Moments of a positive wave function for a sextic potential in three dimensions

(a) A particle in three dimensions has H = −∇² + V with V = r⁶/4 + r⁴/2 − 6r² (ħ²/2m = 1). E₀ is its lowest energy with angular momentum ℓ = 2. Enclose E₀ by the method of Handy and Bessis, with no trial state.
(b) As in (a), with V = r⁶ + r⁴ − 6r².

Bounds are rounded outwards (lower ones down, upper ones up). Gaps and percentages come from the rounded numbers as printed.

(a) Writing ψ = r²Yf(r), with Y a spherical harmonic, makes f a radial function in 7 dimensions, with ∇²f = f″ + 6f′/r and weight r⁶.

The lowest eigenfunction f is positive, so μₙ = (r²ⁿ e^(−r⁴/8 − r²/4), f) are moments of a positive measure; set μ₀ = 1. Moving H onto the test function gives Eμₙ = (H(r²ⁿ e^(−r⁴/8 − r²/4)), f), which fixes each next moment.

Eμ₀ = 7μ₀/2 − 7μ₁/4 gives μ₁ = (14 − 4E)/7. Now μ₁ ≥ 0, that is E ≤ 3.5.

Eμ₁ = −14μ₀ + 11μ₁/2 + μ₂/4 gives μ₂ = (−16E² + 144E + 84)/7. By Cauchy–Schwarz, μ₀μ₂ − μ₁² ≥ 0, that is −16E² + 140E + 49 ≥ 0. Its real zeros are near −0.33702 and 9.09. It is negative for E ≤ −0.338, so E₀ > −0.338.

Eμ₂ = −36μ₁ + 15μ₂/2 + 9μ₃/4 gives μ₃ = (−64E³ + 1056E² − 4560E − 504)/63. By Cauchy–Schwarz, μ₁μ₃ − μ₂² ≥ 0, that is −64E⁴ + 1136E³ − 4044E² − 8736E − 2205 ≥ 0. Its real zeros are near −1.25, −0.296566, 9.02 and 10.3. It is negative on [−0.2965, 3.5], so E₀ < −0.2965.

Eμ₃ = −66μ₂ + 19μ₃/2 + 17μ₄/4 gives μ₄ = (−256E⁴ + 6656E³ − 96384E² + 513408E + 218736)/1071. By Cauchy–Schwarz, μ₂μ₄ − μ₃² ≥ 0, that is −256E⁶ + 7872E⁵ − 51312E⁴ − 243648E³ + 1762632E² + 4636548E + 1258173 ≥ 0. Its real zeros are near −4.55, −2.03, −0.309137, 9.06, 10.5 and 18.1. It is negative on [−0.338, −0.3092], so E₀ > −0.3092.

So −0.3092 ≤ E₀ ≤ −0.2965, a gap of 0.16% of the height above the bottom of the well (7.82). Numerically (uncertified) E₀ ≈ −0.30535. On the same scale the lower bounds −0.3380 and −0.3092 miss it by 0.42% and 0.049%, and the upper bounds 3.5000 and −0.2965 by 49% and 0.11%.

(b) The lowest eigenfunction f is positive, so μₙ = (r²ⁿ e^(−r⁴/4 − r²/4), f) are moments of a positive measure; set μ₀ = 1. Moving H onto the test function gives Eμₙ = (H(r²ⁿ e^(−r⁴/4 − r²/4)), f), which fixes each next moment.

Eμ₀ = 7μ₀/2 + 11μ₁/4 gives μ₁ = (4E − 14)/11. Now μ₁ ≥ 0, that is E ≥ 3.5.

Eμ₁ = −14μ₀ + 11μ₁/2 + 27μ₂/4 gives μ₂ = (16E² − 144E + 924)/297. By Cauchy–Schwarz, μ₀μ₂ − μ₁² ≥ 0, that is −32E² + 180E + 609 ≥ 0. Its real zeros are near −2.38 and 8.0030. It is negative for E ≥ 8.01, so E₀ < 8.01.

Eμ₂ = −36μ₁ + 15μ₂/2 + 43μ₃/4 gives μ₃ = (64E³ − 1056E² + 23568E − 82152)/12771. By Cauchy–Schwarz, μ₁μ₃ − μ₂² ≥ 0, that is −128E⁴ + 1872E³ + 24420E² − 198072E − 176841 ≥ 0. Its real zeros are near −11.8, −0.816, 7.1297 and 20.1. It is negative on [3.5, 7.12], so E₀ > 7.12.

So 7.12 ≤ E₀ ≤ 8.01, a gap of 7.7% of the height above the bottom of the well (11.6). Numerically (uncertified) E₀ ≈ 7.516. On the same scale the lower bounds 3.50 and 7.12 miss it by 35% and 3.4%, and the upper by 4.3%.